A one-dimensional complex A₃B with contact forces

The real line holds three bosons A of mass 5 and charge −1 and one particle B of mass 2 and charge 6. H = Σpᵢ²/2mᵢ + Σgᵢⱼδ(xᵢ − xⱼ) over six pairs (ħ = 1), with the charges' products g(AA) = 1 and g(AB) = −6. Is A₃B stable, and where is the bottom E of its spectrum?

Decimal bounds, including those on the margin of stability, are rounded outwards (lower ones down, upper ones up). Percentages come from the printed bounds.

A pair of reduced mass μ has the cusp exp(−κ|x|), with κ = −μg: κ(AA) = −1 × 5/2 = −5/2 and κ(AB) = 6 × 10/7 = 60/7. So AB is bound at −½ × 60/7 × 6 = −180/7.

Hall–Post: the internal kinetic energy is the sum of the pairs' relative ones with weights (mᵢ + mⱼ)/17, and each weight divides that pair's energy. Dropping the AA repulsion leaves E ≥ −3 × (180/7)/(7/17) = −9180/49 ≥ −187.3470.

Barta: E is at least the least Hψ/ψ of any positive ψ. The product ψ of the six cusps cancels every δ, and decays in each gap at the rate a = Σκ of the pairs spanning it. With vᵢ = −∂ᵢ ln ψ/mᵢ, the two orderings up to reflection have
ordering | a | v | Hψ/ψ = −Σ½mv² | probability
AAAB | 25/7, 85/7, 180/7 | −5/7, −12/7, −19/7, 90/7 | −125/98 − 360/49 − 1805/98 − 8100/49 = −9425/49 | 5/41
AABA | 25/7, 85/7, 25/7 | −5/7, −12/7, 30/7, 5/7 | −125/98 − 360/49 − 900/49 − 125/98 = −1385/49 | 36/41
The least value, in AAAB, proves E ≥ −9425/49 ≥ −192.3470. The probabilities go as 1/Πa, and averaging gives E ≤ −13855/287 ≤ −48.2752.

The v need not be a gradient. Squaring ∂ᵢ + mᵢvᵢ proves E ≥ −max Σ½mv² whenever the separation speeds of two neighbours, before and after their exchange, add up to at least −2g: −2 for AA and 12 for AB. The optimum rounds to this, with v reversed and negated in mirror images.
ordering | v | Σ½mv²
AAAB | −0.14, −1.14, −2.14, 8.55 | 87.8495
AABA | −2.15, −3.15, 2.85, 4.16 | 87.749
In AAAB, for instance, AA has 2 × (−1) = −2 and AB has 10.69 + 1.31 = 12 with AABA. Hence E ≥ −87.8495.

For an upper bound, let the rate in a gap depend freely on the two groups that it separates: a = 10.8 for A–A₂B, 20.5 for B–A₃ and 17.9 for A₂–AB.
ordering | probability | v | Σ½mv² | contacts Σga
AAAB | 0.3450 | −2.16, −1.42, −0.52, 10.25 | 122.4 | 10.8 + 17.9 − 123 = −94.3
AABA | 0.6550 | −2.16, −1.42, 3.55, 2.16 | 40.97 | 10.8 − 107.4 − 64.8 = −161.4
The unrounded entries give E ≤ −69.1640, and sums of 3, 8 and 24 such functions, with identical particles told apart and then symmetrized, give −72.3568, −73.3226 and −73.6119 (1.4 s).

Against E ≤ −73.6119, relative gaps are 155% for Hall–Post, 161% for Barta and 19% for the unrounded v, whose bound is −87.8042 (10 ms). Dropping the AA repulsion lowers that to −100.572. Uncertified, the optimum's multipliers (and the trial state) give probability 0.451 (0.600) to AABA and 0.549 (0.400) to AAAB, while ⟨δ⟩ is 2.92 (5.17) for AA and 10.24 (9.04) for AB.

The same bound on the fragments gives thresholds of at least −56.4611 for A + A₂B, −180/7 for A₂ + AB and 0 for B + A₃. So A₃B is stable, by at least 17.1508, or about 23% of |E|.